A particle in an octomino

· A B · ·
C D E F G
H · · · ·

A to H are unit squares. Bound the lowest eigenvalue λ of the continuum −∇² in the lettered region, with ψ = 0 on its walls. Where is the coarse lower bound's slack?

Bounds are rounded outwards (lower ones down, upper ones up). Gaps come from the printed bounds.

Enlarging the region lowers λ, so the enclosing 5×3 box gives λ ≥ π²(1/25 + 1/9) ≥ 1.491. Rounding it into a disc of the same area 8 also lowers it (Faber–Krahn), so λ ≥ 2.4048²π/8 ≥ 2.271. Along a wall-to-wall chord of length ℓ, the kinetic energy is at least π²/ℓ² per unit probability. Summed over the axis-parallel chords through a point, 1/ℓ² is 1/25 + 1/4 = 29/100 in C, D and E; 1/4 + 1/4 = 1/2 in A and B; 1/25 + 1 = 26/25 in F and G; 1/4 + 1 = 5/4 in H. So λ ≥ 29π²/100 ≥ 2.862.

The inscribed 2×2 rectangle ABDE gives λ ≤ π²/2 ≤ 4.935. A better trial state mixes the normalized ground states of two rectangles, each extended by zero: u₁ on ABDE (2×2, level 4.935) and u₂ on CDEFG (5×1, level 10.27). Where they overlap, (∫uᵢuⱼ, ∫∇uᵢ·∇uⱼ) is (0.442, 1.27) for u₁u₂. These are rounded to the safe side, and ψ = 5u₁ + u₂ has ∫ψ² ≥ 30.42 and ∫|∇ψ|² ≤ 146.345, so λ ≤ 4.811.

Hersch's method gives each shared edge its own number p, and adds p∫ψ² over that edge to the energy on one side and −p∫ψ² on the other, which changes nothing in total. Each square then separates into intervals with these Robin coefficients at their ends (∞ at walls), and λ is at least the lowest square's level. The table gives each interval's two coefficients and its ground state, with rounded constants and coordinates measured within the square, and adds up the exact levels, each rounded down.

square | x ends: ground state | y ends: ground state | level ≥
A | (∞, 0.1): sin(1.63x) | (−0.4, ∞): sin(1.26(1−y)) | 2.66 + 1.59 = 4.25
B | (−0.1, ∞): sin(1.50(1−x)) | (−0.2, ∞): sin(1.43(1−y)) | 2.26 + 2.05 = 4.31
C | (∞, −1.4): sinh(1.14x) | (2.4, ∞): sin(2.36(1−y)) | −1.31 + 5.58 = 4.27
D | (1.4, 0): cos(0.967(1−x)) | (∞, 0.4): sin(1.79y) | 0.93 + 3.20 = 4.13
E | (0, 2.4): cos(1.13x) | (∞, 0.2): sin(1.69y) | 1.27 + 2.85 = 4.12
F | (−2.4, 2.4): exp(−2.4x) | (∞, ∞): sin(πy) | −5.76 + 9.86 = 4.10
G | (−2.4, ∞): sinh(2.36(1−x)) | (∞, ∞): sin(πy) | −5.56 + 9.86 = 4.30
H | (∞, ∞): sin(πx) | (∞, −2.4): sinh(2.36y) | 9.86 − 5.56 = 4.30

Hence λ ≥ 4.10, set by F. Subdividing tightens this. Each row below uses the optimal p on its grid for the lower bound, and Rayleigh–Ritz with piecewise biquadratic functions for the upper one. Graded parts grow as 1:3:5:… from both ends.

parts per side | numbers p | functions | lower | upper | gap/upper | time
1 | 8 | 17 | 4.20 | 4.57 | 8.1% | 7 ms
2 equal | 48 | 97 | 4.33 | 4.51 | 4.0% | 10 ms
4 equal | 224 | 449 | 4.413 | 4.493 | 1.8% | 30 ms
8 equal | 960 | 1921 | 4.452 | 4.488 | 0.80% | 90 ms
8 graded | 960 | 1921 | 4.467 | 4.485 | 0.40% | 0.1 s
16 graded | 3968 | 7937 | 4.4786 | 4.4836 | 0.11% | 0.4 s

The certificate's 4.10 closes 76% of the gap between the chords' 2.862 and the upper bound 4.4836.

With undivided squares, the best p makes all 8 levels equal, and their Lagrange multipliers act as probabilities. On the best trial state the 8 inequalities have a total slack of 4.4836 − 4.20 ≈ 0.28. The shares, uncertified, are:

square | multiplier | trial probability | slack
D | 28.8% | 27.7% | 46.3%
E | 24.9% | 27.0% | 27.4%
A | 20.9% | 21.6% | 4.5%
B | 19.8% | 21.4% | 3.9%
C | 3.6% | 1.3% | 13.6%
F | 1.4% | 0.9% | 3.6%
H | 0.6% | 0.1% | 0.7%
G | <0.1% | <0.1% | <0.1%